Barta and Temple with polynomials for a linear-plus-quadratic potential in a box

(a) A particle in the interval 0 < x < 1, with ψ = 0 on the boundary, has H = −d²/dx² + V with V = 30x − 2x² (ħ²/2m = 1). E₀ is its lowest energy. Enclose E₀.
(b) As in (a), with V = 30x − 8x².
(c) As in (a), with V = 30x − 12x².

Bounds are rounded outwards (lower ones down, upper ones up), the second level without V is rounded down, and energy variances are rounded up. Gaps and percentages come from the rounded numbers as printed.

(a) Writing ψ = xf(x) makes f a radial function in 3 dimensions, with ∇²f = f″ + 2f′/x and weight x².

If f > 0 inside, Barta's inequality gives E₀ ≥ inf U, where U = Hf/f.

For f = (1 − x)(1 − x/2) = 1 − 3x/2 + x²/2, Hf = 3/x − 3 + 30x − 47x² + 18x³ − x⁴, and
  x(2 − x)(U − 41/2) = 6 − 41x + 161x²/2 − 34x³ + 2x⁴ = (x − 1/3)²[(1 − x)(92/3 − 2x) + 71/6] + 16(x − 61/216)² + 5/2916 ≥ 0
so E₀ ≥ 41/2 = 20.5.

Without V the second level of this sector is 4π² > 39. As
  V = 30x − 2x² = x(30 − 2x) ≥ 0
H's second level is E₁ ≥ 39 = ρ. If E₁ ≥ ρ, then (H − E₀)(H − ρ) ≥ 0, so a state of mean energy η < ρ and variance σ² gives Temple's bounds η − σ²/(ρ − η) ≤ E₀ ≤ η.

For f = 1 − x − x²/2 + x³/2, (H − 24)f = 2/x − 21 + 48x − 20x² − 25x³ + 16x⁴ − x⁵. Averaging over the normalized measure, ⟨xⁿ⟩ = 3/(n + 3). Then
  ‖f‖² = ⟨1 − 2x + 2x³ − 3x⁴/4 − x⁵/2 + x⁶/4⟩ = 1 − 3/2 + 1 − 9/28 − 3/16 + 1/12 = 25/336
  (f, (H − 24)f) = ⟨2/x − 23 + 68x − 113x²/2 − 79x³/2 + 75x⁴ − 29x⁵/2 − 39x⁶/2 + 17x⁷/2 − x⁸/2⟩ = 3 − 23 + 51 − 339/10 − 79/4 + 225/7 − 87/16 − 13/2 + 51/20 − 3/22 = −191/6160
  ‖(H − 24)f‖² = ⟨4/x² − 84/x + 633 − 2096x + 3044x² − 806x³ − 2676x⁴ + 2578x⁵ − 111x⁶ − 760x⁷ + 306x⁸ − 32x⁹ + x¹⁰⟩ = 12 − 126 + 633 − 1572 + 9132/5 − 403 − 8028/7 + 3867/4 − 37 − 228 + 918/11 − 8 + 3/13 = 19583/20020
so η = 24 + (−191/6160)/(25/336) = 32427/1375 and σ² = (19583/20020)/(25/336) − (573/1375)² < 13. Thus E₀ ≥ 32427/1375 − 13/(39 − 32427/1375) > 22.74.

So 22.74 ≤ E₀ ≤ 23.59, a gap of 7.9% of the kinetic energy (10.7). Numerically (uncertified) E₀ ≈ 23.453. On the same scale the lower bounds 20.50 and 22.74 miss it by 28% and 6.7%, and the upper by 1.3%.

(b) For f = (1 − x)(1 − x/2) = 1 − 3x/2 + x²/2, Hf = 3/x − 3 + 30x − 53x² + 27x³ − 4x⁴, and
  x(2 − x)(U − 159/8) = 6 − 159x/4 + 639x²/8 − 46x³ + 8x⁴ = (x − 1/3)²[(1 − x)(98/3 − 8x) + 269/24] + 8(x − 3/8)² + x/54 ≥ 0
so E₀ ≥ 159/8 > 19.87.

As
  V = 30x − 8x² = x(30 − 8x) ≥ 0
H's second level is E₁ ≥ 39 = ρ.

For f = 1 − x/2 − 3x²/2 + x³, (H − 22)f = 1/x − 13 + 29x + 10x² − 63x³ + 42x⁴ − 8x⁵. Averaging over the normalized measure, ⟨xⁿ⟩ = 3/(n + 3). Then
  ‖f‖² = ⟨1 − x − 11x²/4 + 7x³/2 + 5x⁴/4 − 3x⁵ + x⁶⟩ = 1 − 3/4 − 33/20 + 7/4 + 15/28 − 9/8 + 1/3 = 79/840
  (f, (H − 22)f) = ⟨1/x − 27/2 + 34x + 16x² − 249x³/2 + 175x⁴/2 + 151x⁵/2 − 122x⁶ + 54x⁷ − 8x⁸⟩ = 3/2 − 27/2 + 51/2 + 48/5 − 249/4 + 75/2 + 453/16 − 122/3 + 81/5 − 24/11 = 37/2640
  ‖(H − 22)f‖² = ⟨1/x² − 26/x + 227 − 734x + 455x² + 2302x³ − 4662x⁴ + 1384x⁵ + 4345x⁶ − 5452x⁷ + 2772x⁸ − 672x⁹ + 64x¹⁰⟩ = 3 − 39 + 227 − 1101/2 + 273 + 1151 − 1998 + 519 + 4345/3 − 8178/5 + 756 − 168 + 192/13 = 391/390
so η = 22 + (37/2640)/(79/840) = 38495/1738 and σ² = (391/390)/(79/840) − (259/1738)² < 10.7. Thus E₀ ≥ 38495/1738 − 10.7/(39 − 38495/1738) > 21.51.

So 21.51 ≤ E₀ ≤ 22.15, a gap of 6.2% of the kinetic energy (10.4). Numerically (uncertified) E₀ ≈ 22.071. On the same scale the lower bounds 19.87 and 21.51 miss it by 21% and 5.4%, and the upper by 0.76%.

(c) For f = (1 − x)(1 − x/2) = 1 − 3x/2 + x²/2, Hf = 3/x − 3 + 30x − 57x² + 33x³ − 6x⁴, and
  x(2 − x)(U − 58/3) = 6 − 116x/3 + 238x²/3 − 54x³ + 12x⁴ = 12(x² − 9x/4 + 7/10)² + (107/60)(x − 26/107)² + 118/8025 ≥ 0
so E₀ ≥ 58/3 > 19.333.

As
  V = 30x − 12x² = x(30 − 12x) ≥ 0
H's second level is E₁ ≥ 39 = ρ.

For f = 1 − 2x/3 − x² + 2x³/3, (H − 21)f = 4/(3x) − 15 + 36x − 11x² − 36x³ + 32x⁴ − 8x⁵. Averaging over the normalized measure, ⟨xⁿ⟩ = 3/(n + 3). Then
  ‖f‖² = ⟨1 − 4x/3 − 14x²/9 + 8x³/3 + x⁴/9 − 4x⁵/3 + 4x⁶/9⟩ = 1 − 1 − 14/15 + 4/3 + 1/21 − 1/2 + 4/27 = 181/1890
  (f, (H − 21)f) = ⟨4/(3x) − 143/9 + 134x/3 − 172x²/9 − 224x³/3 + 91x⁴ − 2x⁵/3 − 152x⁶/3 + 88x⁷/3 − 16x⁸/3⟩ = 2 − 143/9 + 67/2 − 172/15 − 112/3 + 39 − 1/4 − 152/9 + 44/5 − 16/11 = 7/396
  ‖(H − 21)f‖² = ⟨16/(9x²) − 40/x + 321 − 3328x/3 + 1530x² + 1120x³/3 − 10357x⁴/3 + 3336x⁵ + 16x⁶ − 2128x⁷ + 1600x⁸ − 512x⁹ + 64x¹⁰⟩ = 16/3 − 60 + 321 − 832 + 918 + 560/3 − 10357/7 + 1251 + 16/3 − 3192/5 + 4800/11 − 128 + 192/13 = 7429/15015
so η = 21 + (7/396)/(181/1890) = 84357/3982 and σ² = (7429/15015)/(181/1890) − (735/3982)² < 5.14. Thus E₀ ≥ 84357/3982 − 5.14/(39 − 84357/3982) > 20.896.

So 20.896 ≤ E₀ ≤ 21.185, a gap of 2.8% of the kinetic energy (10.2). Numerically (uncertified) E₀ ≈ 21.1114. On the same scale the lower bounds 19.333 and 20.896 miss it by 17% and 2.1%, and the upper by 0.72%.